Casimir bounds for a Heisenberg magnet on a graph of twelve sites and twelve bonds

Site i has spin sᵢ and spin vector Sᵢ (ħ = 1). Enclose the lowest eigenvalue E₀ of
  (a) H = S₁·S₂ + S₂·S₃ + S₂·S₄ + 2S₄·S₅ + 2S₅·S₆ + 2S₆·S₇ + 2S₆·S₈ + S₇·S₉ + 2S₈·S₁₀ + S₉·S₁₁ + S₉·S₁₂ + 2S₁₀·S₁₂, with spin 1/2 on sites 1, 2, 3, 4, 6, 7, 8 and 12; 1 on sites 5, 9, 10 and 11
  (b) H = 5S₁·S₂ + 4S₂·S₃ + 4S₂·S₄ + 2S₄·S₅ + 5S₅·S₆ + 5S₆·S₇ + 4S₆·S₈ + 5S₇·S₉ + 5S₈·S₁₀ + 5S₉·S₁₁ + 2S₉·S₁₂ + 4S₁₀·S₁₂, with spin 1/2 on sites 1, 2, 3, 4, 5, 6, 7, 9, 10 and 11; 1 on sites 8 and 12
  (c) H = S₁·S₂ + S₂·S₃ + S₂·S₄ + S₄·S₅ + S₅·S₆ + S₆·S₇ + S₆·S₈ + S₇·S₉ + 2S₈·S₁₀ + 2S₉·S₁₁ + 2S₉·S₁₂ + S₁₀·S₁₂, with spin 1 on sites 1, 3, 4, 6, 7, 8, 11 and 12; 1/2 on sites 2, 5, 9 and 10

Bounds are rounded outwards (lower ones down, upper ones up). Percentages come from the rounded numbers as printed.

(a) Giving each term its own lowest eigenvalue, E₀ ≥ −69/4. Larger blocks can do better, and the addition of angular momenta solves some of them.

If the spins of two groups of sites add up to p ≥ q, the scalar product of their spin vectors is at least −q(p + 1). Allowing stars (a site with some of its neighbours), write H as the sum of the left sides in
  2S₄·S₅ ≥ −2·(1/2)·2 = −2
  S₂·(S₁ + S₃ + S₄) ≥ −(1/2)·(5/2) = −5/4
  2S₆·(S₅ + S₇ + S₈) ≥ −2·(1/2)·3 = −3
  S₉·(S₇ + S₁₁ + S₁₂) ≥ −1·3 = −3
  2S₁₀·(S₈ + S₁₂) ≥ −2·1·2 = −4
So E₀ ≥ −53/4 = −13.25.

For an upper bound, take the state with
  S₁ + S₃ (spin 1) and S₂ coupled to spin 1/2 up, with scalar product −1 and ⟨S₁ᶻ⟩ = ⟨S₃ᶻ⟩ = 1/3, ⟨S₂ᶻ⟩ = −1/6
  S₄ + S₆ (spin 1) and S₅ coupled to spin 0, with scalar product −2
  S₇ + S₁₁ (spin 3/2) and S₉ coupled to spin 1/2 up, with scalar product −5/2 and ⟨S₇ᶻ⟩ = 5/18, ⟨S₉ᶻ⟩ = −1/3, ⟨S₁₁ᶻ⟩ = 5/9
  S₈ + S₁₂ (spin 1) and S₁₀ coupled to spin 0, with scalar product −2
In a group of sites at its largest spin p, Sᵢ acts as sᵢ/p times the group's spin, and an inner bond gives sᵢsⱼ. The moments follow from a rule: if spins p and q are coupled to total spin S with Sᶻ = S, the first has the mean z component [S(S+1) + p(p+1) − q(q+1)]/(2S + 2). A bond between separate factors of the state gives ⟨Sᵢᶻ⟩⟨Sⱼᶻ⟩. This gives ⟨H⟩ = −1/2 − 1/2 + 2·(−1) + 2·(−1) − 5/6 + 2·(−1) − 5/3 + 2·(−1) = −23/2 = −11.5.

Hence −13.25 ≤ E₀ ≤ −11.5, a gap of 15% of the trial energy's depth below the spectrum's mean (at 0). Numerically (uncertified) E₀ ≈ −12.2633, so the lower bound has 56% of the slack.

(b) Term by term, E₀ ≥ −165/4.

Allowing stars, write H as the sum of the left sides in
  S₁·S₂ ≥ −(1/2)·(3/2) = −3/4
  S₄·S₅ ≥ −3/4
  S₆·S₇ ≥ −3/4
  S₈·S₁₀ ≥ −(1/2)·2 = −1
  4S₂·(S₁ + S₃ + S₄) ≥ −4·(1/2)·(5/2) = −5
  S₅·(S₄ + S₆) ≥ −1
  4S₆·(S₅ + S₇ + S₈) ≥ −4·(1/2)·3 = −6
  3S₉·(S₇ + S₁₁) ≥ −3·(1/2)·2 = −3
  2S₉·(S₇ + S₁₁ + S₁₂) ≥ −3
  4S₁₀·(S₈ + S₁₂) ≥ −6
The shared terms add up: 1 + 4 = 5 for S₁·S₂, S₆·S₇, S₈·S₁₀, S₅·S₆; 1 + 1 = 2 for S₄·S₅; 3 + 2 = 5 for S₇·S₉, S₉·S₁₁. So E₀ ≥ −109/4 = −27.25.

For an upper bound, take the state with
  S₁ + S₃ + S₄ (spin 3/2) and S₂ coupled to spin 1 up, with scalar product −5/4 and ⟨S₁ᶻ⟩ = ⟨S₃ᶻ⟩ = ⟨S₄ᶻ⟩ = 5/12, ⟨S₂ᶻ⟩ = −1/4
  S₅ + S₈ + S₁₂ (spin 5/2) and S₆ + S₁₀ (spin 1) coupled to spin 3/2 down, with scalar product −7/2 and ⟨S₅ᶻ⟩ = −21/50, ⟨S₆ᶻ⟩ = ⟨S₁₀ᶻ⟩ = 3/10, ⟨S₈ᶻ⟩ = ⟨S₁₂ᶻ⟩ = −21/25
  S₇ + S₁₁ (spin 1) and S₉ coupled to spin 1/2 down, with scalar product −1 and ⟨S₇ᶻ⟩ = ⟨S₁₁ᶻ⟩ = −1/3, ⟨S₉ᶻ⟩ = 1/6
This gives ⟨H⟩ = 5·(−5/12) + 4·(−5/12) + 4·(−5/12) + 2·(5/12)·(−21/50) + 5·(−7/20) + 5·(3/10)·(−1/3) + 4·(−7/10) + 5·(−1/2) + 5·(−7/10) + 5·(−1/2) + 2·(1/6)·(−21/25) + 4·(−7/10) = −6719/300 ≤ −22.3966.

Hence −27.25 ≤ E₀ ≤ −22.3966, a gap of 22% of the trial energy's depth below the spectrum's mean (at 0). Numerically E₀ ≈ −24.9180, so the upper bound has 52% of the slack.

(c) Term by term, E₀ ≥ −17.

Allowing stars, write H as the sum of the left sides in
  S₄·S₅ ≥ −1
  S₈·S₁₀ ≥ −1
  S₂·(S₁ + S₃ + S₄) ≥ −(1/2)·4 = −2
  S₆·(S₅ + S₇ + S₈) ≥ −1·(7/2) = −7/2
  S₉·(S₁₁ + S₁₂) ≥ −(1/2)·3 = −3/2
  S₉·(S₇ + S₁₁ + S₁₂) ≥ −2
  S₁₀·(S₈ + S₁₂) ≥ −3/2
Here 1 + 1 = 2 for S₈·S₁₀, S₉·S₁₁, S₉·S₁₂. So E₀ ≥ −25/2 = −12.5.

For an upper bound, take the state with
  S₁ + S₃ + S₄ (spin 3) and S₂ coupled to spin 5/2 down, with scalar product −2 and ⟨S₁ᶻ⟩ = ⟨S₃ᶻ⟩ = ⟨S₄ᶻ⟩ = −20/21, ⟨S₂ᶻ⟩ = 5/14
  S₁₁ + S₁₂ (spin 2) and S₉ coupled to spin 3/2 up, with scalar product −3/2 and ⟨S₉ᶻ⟩ = −3/10, ⟨S₁₁ᶻ⟩ = ⟨S₁₂ᶻ⟩ = 9/10
  S₅ + S₇ + S₈ (spin 5/2) and S₆ + S₁₀ (spin 3/2) coupled to spin 1 up, with scalar product −21/4 and ⟨S₅ᶻ⟩ = 7/20, ⟨S₆ᶻ⟩ = −1/2, ⟨S₇ᶻ⟩ = ⟨S₈ᶻ⟩ = 7/10, ⟨S₁₀ᶻ⟩ = −1/4
This gives ⟨H⟩ = −2/3 − 2/3 − 2/3 + (−20/21)·(7/20) − 7/10 − 7/5 − 7/5 + (7/10)·(−3/10) + 2·(−7/10) + 2·(−3/4) + 2·(−3/4) + (−1/4)·(9/10) = −6401/600 ≤ −10.6683.

Hence −12.5 ≤ E₀ ≤ −10.6683, a gap of 17% of the trial energy's depth below the spectrum's mean (at 0).